The mean square charge of Be in BeH₂ from density matrices under an energy cap

BeH₂ is linear, in the order H–Be–H along z. It has Be–H = 1.33 Å. Ĥ is the Coulomb Hamiltonian of 4 electrons (2 more are frozen) in 6 orbitals: 2σg² 1σu² of Hartree–Fock (RHF) in cc-pVDZ, and the 4 virtual combinations closest to the ANO-RCC-MB space. Its rounded integrals define a finite-basis problem, not the continuum one. Energies are in mEh, with totals counted from E(RHF) = −15.767 Eh. The Fock levels are 2σg −489 (57% on H), 1σu −447 (51% on H), 1πu 116 (100% on Be), 3σg 363 (58% on Be) and 2σu 849 (51% on Be). Percentages are uncertified weights of orbitals on sets of like atoms and, below, of vectors in excitations i → a of the RHF determinant (only the largest are listed).

ψ is the lowest of 25 ¹Ag states (in D₂h), and A is the mean square charge of Be, (n − 2)², where n counts the electrons in its valence atomic orbitals. Operators are projected on these states. Atomic orbitals are the valence ANO-RCC-MB functions, projected on the active orbitals and Löwdin-orthogonalized. Enclose ⟨A⟩ in ψ by semidefinite programs over the 93 elements of the one- and two-electron density matrices, given the electron number N, the spin S and an upper bound U on the energy. Bounds are rounded outwards. Widths are taken from the printed bounds; other table entries, intermediate steps and diagnostics use unrounded values.

On the ¹Ag states, verified factorizations give A₋ = 0 ≤ A ≤ A₊ = 4. Every state has ⟨O†O⟩ ≥ 0 for O ~ aa (D), a†a† (Q) and a†a (G), and ⟨O†O + OO†⟩ ≥ 0 for aaa (T1) and a†aa (T2). For O ~ a†a that keep its spin and spatial symmetry, the eigenstate ψ also obeys 2 Brillouin equations ⟨[Ĥ, O]⟩ = 0 (B) and, being the lowest, stability, ⟨[O†, [Ĥ, O]]⟩ ≥ 0 (St). So ⟨A⟩ lies between the extremes of A over all density matrices that pass these tests and have ⟨Ĥ⟩ ≤ U; no gap is needed. With U = −28.18, from full CI, verified dual solutions give these intervals, whose widths are in units of 0.191, the distance from RHF's 1.017 to the uncertified true 0.826:
conditions | largest block | seconds | energy ≥ | ⟨A⟩ | width
D and occupations ≤ 2 | 8 | 0.25 | −764 | [−1.47, 3.92] | 28
DQ | 8 | 0.29 | −43 | [0.13, 1.29] | 6.1
DQG | 10 | 0.48 | −29.3 | [0.76, 0.89] | 0.68
DQG + B | 10 | 0.49 | −29.3 | [0.76, 0.89] | 0.68
DQG + T1 + T2 | 44 | 2.7 | −28.193 | [0.819, 0.833] | 0.073
DQG + T1 + T2 + B | 44 | 2.7 | −28.193 | [0.819, 0.832] | 0.068

B removes under 3% of the DQG width. It cannot raise the energy bound, since the relaxed set is closed under orbital rotations. T1 and T2 take the distance from that bound to U from 1.12 to 0.013, for which a square-root law predicts a width of 0.13×√(0.013/1.12) ≈ 0.014; it is 0.014. Keeping occupations between 0 and 2, DQG + B gives [0.59, 0.98] without D, [0.74, 0.91] without Q and [0.14, 1.28] without G.

On states of this N and S, with the squares O†O sorted by O's spin, the DQG certificates read, with rounded multipliers, A − 0.76 ⪰ 0.0251(U − Ĥ) + squares, whose mean in ψ includes 64% from singlet G, 16% from triplet G and 10% from singlet D; and 0.89 − A ⪰ 0.0303(U − Ĥ) + squares, whose mean in ψ includes 52% from singlet G, 25% from triplet G and 10% from singlet Q. DQG's extreme one-electron density matrices (uncertified) differ most in:
element | at the minimum | in ψ | at the maximum
2σg–3σg | −0.039 | −0.024 | −0.016
3σg | 0.036 | 0.026 | 0.023
1σu–2σu | 0.006 | 0.010 | 0.019
2σg | 1.967 | 1.973 | 1.979
The minimum has |⟨[Ĥ, O]⟩| = 19 for the rotation of 1σu into 2σu, and a violated doublet T2 condition, led by a†(1σu) a(2σg) a(3σg). The maximum has |⟨[Ĥ, O]⟩| = 20 for the rotation of 1σu into 2σu, and a violated doublet T2 condition, led by a†(1σu) a(2σg) a(3σg).

Looser caps give these intervals, beside the extremes over genuine states under the same cap:
cap U | all ¹Ag states (uncertified) | DQG | DQG + B | DQG + B + St
none | – | [A₋, A₊] | [A₋, A₊] | [A₋, A₊]
0 (RHF) | [0.56, 1.17] | [0.54, 1.18] | [0.55, 1.17] | [0.55, 1.16]
−27.6 (CISD) | [0.783, 0.870] | [0.74, 0.91] | [0.75, 0.90] | [0.75, 0.90]
−28.18 (full CI) | [0.820, 0.832] | [0.76, 0.89] | [0.76, 0.89] | [0.76, 0.89]

The RHF value, 1.0166, is first excluded by DQG, and DQG + T1 + T2 + B proves that correlation in this space lowers ⟨A⟩ by 0.184 to 0.198.